A one-dimensional cluster A₃BC with contact forces

The real line holds three bosons A of mass 2, one particle B of mass 5 and one particle C of mass 2. H = Σpᵢ²/2mᵢ + Σgᵢⱼδ(xᵢ − xⱼ) over ten pairs (ħ = 1), where g(AA) = −2, g(AB) = −2, g(AC) = −4 and g(BC) = −3. Is A₃BC stable, and where is the bottom E of its spectrum?

Decimal bounds, including those on the margin of stability, are rounded outwards (lower ones down, upper ones up). Percentages come from the printed bounds.

A pair of reduced mass μ has the cusp exp(−κ|x|), with κ = −μg: κ(AA) = 2 × 1 = 2, κ(AB) = 2 × 10/7 = 20/7, κ(AC) = 4 × 1 = 4 and κ(BC) = 3 × 10/7 = 30/7. So A₂ is bound at −½ × 2 × 2 = −2, AB is bound at −½ × 20/7 × 2 = −20/7, AC is bound at −½ × 4 × 4 = −8 and BC is bound at −½ × 30/7 × 3 = −45/7.

Hall–Post: the internal kinetic energy is the sum of the pairs' relative ones with weights (mᵢ + mⱼ)/13, and each weight divides that pair's energy. That gives E ≥ −3 × 2/(4/13) − 3 × (20/7)/(7/13) − 3 × 8/(4/13) − (45/7)/(7/13) = −1755/14 ≥ −125.3572.

Barta: E is at least the least Hψ/ψ of any positive ψ. The product ψ of the ten cusps cancels every δ, and decays in each gap at the rate a = Σκ of the pairs spanning it. With vᵢ = −∂ᵢ ln ψ/mᵢ, the ten orderings up to reflection have
ordering | a | v | Hψ/ψ = −Σ½mv² | probability
AAABC | 76/7, 124/7, 144/7, 114/7 | −38/7, −24/7, −10/7, 6/7, 57/7 | −5459/49 | 0.0770
AAACB | 76/7, 124/7, 144/7, 90/7 | −38/7, −24/7, −10/7, 27/7, 18/7 | −3659/49 | 0.0975
AABAC | 76/7, 124/7, 134/7, 114/7 | −38/7, −24/7, −2/7, 10/7, 57/7 | −5379/49 | 0.0827
AABCA | 76/7, 124/7, 134/7, 76/7 | −38/7, −24/7, −2/7, 29/7, 38/7 | −4315/49 | 0.1241
AACAB | 76/7, 124/7, 18, 90/7 | −38/7, −24/7, −1/7, 18/7, 18/7 | −3155/49 | 0.1114
AACBA | 76/7, 124/7, 18, 76/7 | −38/7, −24/7, −1/7, 10/7, 38/7 | −3715/49 | 0.1320
ABAAC | 76/7, 18, 134/7, 114/7 | −38/7, −10/7, −4/7, 10/7, 57/7 | −5059/49 | 0.0814
ABACA | 76/7, 18, 134/7, 76/7 | −38/7, −10/7, −4/7, 29/7, 38/7 | −3995/49 | 0.1221
ACAAB | 76/7, 134/7, 18, 90/7 | −38/7, −29/7, 4/7, 18/7, 18/7 | −3435/49 | 0.1031
BAAAC | 90/7, 18, 134/7, 114/7 | −18/7, −18/7, −4/7, 10/7, 57/7 | −4499/49 | 0.0687
The least value, in AAABC, proves E ≥ −5459/49 ≥ −111.4082. The probabilities go as 1/Πa, and averaging with their unrounded values gives E ≤ −1663559/19585 ≤ −84.9404.

The v need not be a gradient. Squaring ∂ᵢ + mᵢvᵢ proves E ≥ −max Σ½mv² whenever the separation speeds of two neighbours, before and after their exchange, add up to at least −2g: 4 for AA, 4 for AB, 8 for AC and 6 for BC. The optimum rounds to this, with v reversed and negated in mirror images.
ordering | v | Σ½mv²
AAABC | −5.17, −3.17, −1.17, 1.12, 6.72 | 86.4411
AAACB | −5.75, −3.75, −1.75, 2.92, 3.32 | 86.2699
AABAC | −5, −3, −0.23, 1.48, 7.07 | 86.30755
AABCA | −5.29, −3.29, −0.35, 3.51, 5.92 | 86.48095
AACAB | −6.05, −4.05, −0.59, 2.74, 3.19 | 86.30095
AACBA | −5.83, −3.83, −0.3, 1.84, 5.39 | 86.2639
ABAAC | −4.83, −1.55, −0.32, 1.68, 7.35 | 86.28245
ABACA | −5.11, −1.7, −0.64, 3.83, 6.16 | 86.3612
ACAAB | −6.36, −4.1, 0.44, 2.44, 3.03 | 86.35905
BAAAC | −2.86, −2.14, −0.14, 1.86, 7.6 | 86.2678
In AABCA, for instance, AA has 2 × 2 = 4, AB has 2.94 + 1.06 = 4 with ABACA, BC has 3.86 + 2.14 = 6 with AACBA and CA has 2.41 + 5.59 = 8 with AABAC. Hence E ≥ −86.48095.

For an upper bound, let the rate in a gap depend freely on the two groups that it separates: a = 11.1 for A–A₂BC, 14.6 for B–A₃C, 14.9 for C–A₃B, 18 for A₂–ABC, 18.9 for AB–A₂C, 19 for AC–A₂B and 20.8 for BC–A₃.
ordering | probability, rounded to sum to 1 | v | Σ½mv² | contacts Σga
AAABC | 0.0871 | −5.55, −3.45, −1.4, 1.18, 7.45 | 103.6 | −22.2 − 36 − 41.6 − 44.7 = −144.5
AAACB | 0.0889 | −5.55, −3.45, −1.4, 3.1, 2.92 | 75.59 | −22.2 − 36 − 83.2 − 43.8 = −185.2
AABAC | 0.0953 | −5.55, −3.45, −0.2, 2.05, 7.45 | 102.5 | −22.2 − 36 − 38 − 59.6 = −155.8
AABCA | 0.1280 | −5.55, −3.45, −0.2, 3.95, 5.55 | 89.21 | −22.2 − 36 − 57 − 44.4 = −159.6
AACAB | 0.0978 | −5.55, −3.45, −0.45, 2.15, 2.92 | 68.85 | −22.2 − 72 − 75.6 − 29.2 = −199
AACBA | 0.1286 | −5.55, −3.45, −0.45, 1.56, 5.55 | 79.79 | −22.2 − 72 − 56.7 − 22.2 = −173.1
ABAAC | 0.0908 | −5.55, −1.56, −0.05, 2.05, 7.45 | 96.59 | −22.2 − 37.8 − 38 − 59.6 = −157.6
ABACA | 0.1219 | −5.55, −1.56, −0.05, 3.95, 5.55 | 83.29 | −22.2 − 37.8 − 76 − 44.4 = −180.4
ACAAB | 0.0926 | −5.55, −3.95, 0.05, 2.15, 2.92 | 72.35 | −44.4 − 76 − 37.8 − 29.2 = −187.4
BAAAC | 0.0690 | −2.92, −2.15, −0.05, 2.05, 7.45 | 85.65 | −29.2 − 37.8 − 38 − 59.6 = −164.6
The unrounded entries give E ≤ −85.5990, and sums of 3, 8 and 24 such functions, with identical particles told apart and then symmetrized, give −85.7496, −85.8416 and −85.9043 (3.3 s).

Against E ≤ −85.9043, relative gaps are 46% for Hall–Post, 30% for Barta and 0.51% for the unrounded v, whose bound is −86.3400 (20 ms). Uncertified, the optimum's multipliers (and the trial state) give probability 0.132 (0.130) to AABCA, 0.124 (0.127) to AACBA and 0.120 (0.122) to ABACA, the trial state's three likeliest orderings, while ⟨δ⟩ is 5.36 (5.40) for AA, 6.30 (6.36) for AB, 6.65 (6.56) for AC and 7.63 (7.50) for BC.

The same bound on the fragments gives thresholds of at least −48.8773 for A + A₂BC, at least −46.8800 for B + A₃C, at least −25.8396 for AB + A₂C, at least −24.8931 for A₂ + ABC, at least −24.2951 for C + A₃B, at least −18.2910 for AC + A₂B and −101/7 for BC + A₃. So A₃BC is stable, by at least 37.0270, or about 43% of |E|.